The saturation field of the spin-(1, 3/2) XXZ bond-alternating chain

Each cell n ∈ ℤ has spins aₙ and bₙ of lengths 1 and 3/2 (ħ = 1), and

H = H₀ − h Sᶻ_total, with H₀ = Σₙ [−(aˣₙbˣₙ + aʸₙbʸₙ) − 2 aᶻₙbᶻₙ + 0.5 (bˣₙaˣₙ₊₁ + bʸₙaʸₙ₊₁) + bᶻₙaᶻₙ₊₁].

Bracket h_sat, the least h at which the polarized state is a ground state.

Bounds, and their ratios to the one-magnon threshold h₁, are rounded outwards (lower ones down, upper ones up), but values after ≈ are rounded to the nearest. Those ratios and the excesses come from the printed numbers.

The polarized state has ⟨H₀⟩ = −2 × 3/2 + 3/2 = −1.5 per cell. A magnon (one spin lowered by a step) of momentum k costs an eigenvalue of h + T, where the Hermitian matrix T has

T_aa = 1.5, T_bb = 1, T_ab = √6 (−0.5 + 0.25 e^(−ik)).

With u = cos k, det(h + T) = h² + 2.5h + 1.5u − 0.375. This is h² + 2.5h + 1.125 at k = 0 and h² + 2.5h − 1.875 at k = π. Over all k, the largest root in h occurs at k = π. Below it a magnon lowers the energy, so h_sat ≥ h₁ = (−5 + √55)/4 ≈ 0.60405.

For each spin let ν = s − Sᶻ and β = S⁺/√(2s). Then, summing the quadratic form over sites, H = const + β†(h + T)β + V, with

V = Σₙ [−2 ν(aₙ)ν(bₙ) + ν(bₙ)ν(aₙ₊₁) + (h + 1.5) ν(aₙ)(ν(aₙ) − 1)/2 + (h + 1) ν(bₙ)(ν(bₙ) − 1)/3].

Magnons attract through ν(aₙ)ν(bₙ), so h₁ might not suffice.

N magnons that change H₀ by E prove h_sat ≥ −E/N. A site named twice is lowered twice. Each row below limits the span from the first magnon to the last, in sites ordered a₁, b₁, a₂, …, which cramps the larger N.

N | greatest span | states | momentum | mean span | h_sat ≥ | above h₁?
2 | 48 | 98 | 0 | 2.6 | 0.63103 | yes
3 | 24 | 649 | π | 1.3 | 0.73255 | yes
4 | 12 | 884 | 0 | 1.1 | 0.97105 | yes
5 | 8 | 856 | π | 1.0 | 1.22544 | yes
6 | 6 | 605 | 0 | 4.3 | 1.06838 | yes

The five magnons favour a₁a₁b₁b₁b₁ (97.5%), a₁a₁b₁b₁a₂ (1.1%) and b₁a₂b₂b₂b₂ (1.0%), with the rest spread over other configurations.

From above, H is the sum of the translates of

K = −(aˣ₂bˣ₂ + aʸ₂bʸ₂) − 2 aᶻ₂bᶻ₂ + (1/2) (bˣ₁aˣ₂ + bʸ₁aʸ₂) + bᶻ₁aᶻ₂ − h[aᶻ₂ + (1/2) (bᶻ₁ + bᶻ₂)],

whose polarized state lies below all its states with 1, 2, 3 and 4 magnons beyond h ≈ 2.231, 2.121, 2.050 and 0.801 respectively (no larger number needs more than the highest of these), so h_sat ≤ 2.231. Longer runs of sites, and added terms that cancel between translates, give these upper bounds:

best cluster tried of each length | equal shares | best terms added | excess over 1.22544 | time
b₁a₂b₂ | 2.231 | 1.2283 | 0.23% | 0.05 s
b₁…a₃ | 1.607 | 1.2269 | 0.12% | 0.1 s
b₁…b₃ | 1.727 | 1.22584 | 0.033% | 0.5 s
b₁…a₄ | 1.631 | 1.22565 | 0.017% | 9 s

So 1.22544 ≤ h_sat ≤ 1.22565, which is 2.0 to 2.1 times h₁. The lower bound comes from the row with N = 5 and greatest span 8, and the upper from the row b₁…a₄, by separate certificates that are not printed.

With coupling g on bᶻₙaᶻₙ₊₁, and 2, 3 and 4 magnons kept within spans of only 32, 16 and 10 sites, which can understate or hide their binding:

g | h₁ | reached at | from 2 to 4 magnons | best upper bound on b₁…b₃
1.5 | (−5 + √217)/8 ≈ 1.2164 | k = π | 1.5765 (N = 4) | 1.8228
2 | 3√6/4 ≈ 1.8371 | k = π | 2.1851 (N = 4) | 2.4204
3 | (5 + √55)/4 ≈ 3.1040 | k = π | 3.4090 (N = 4) | 3.6169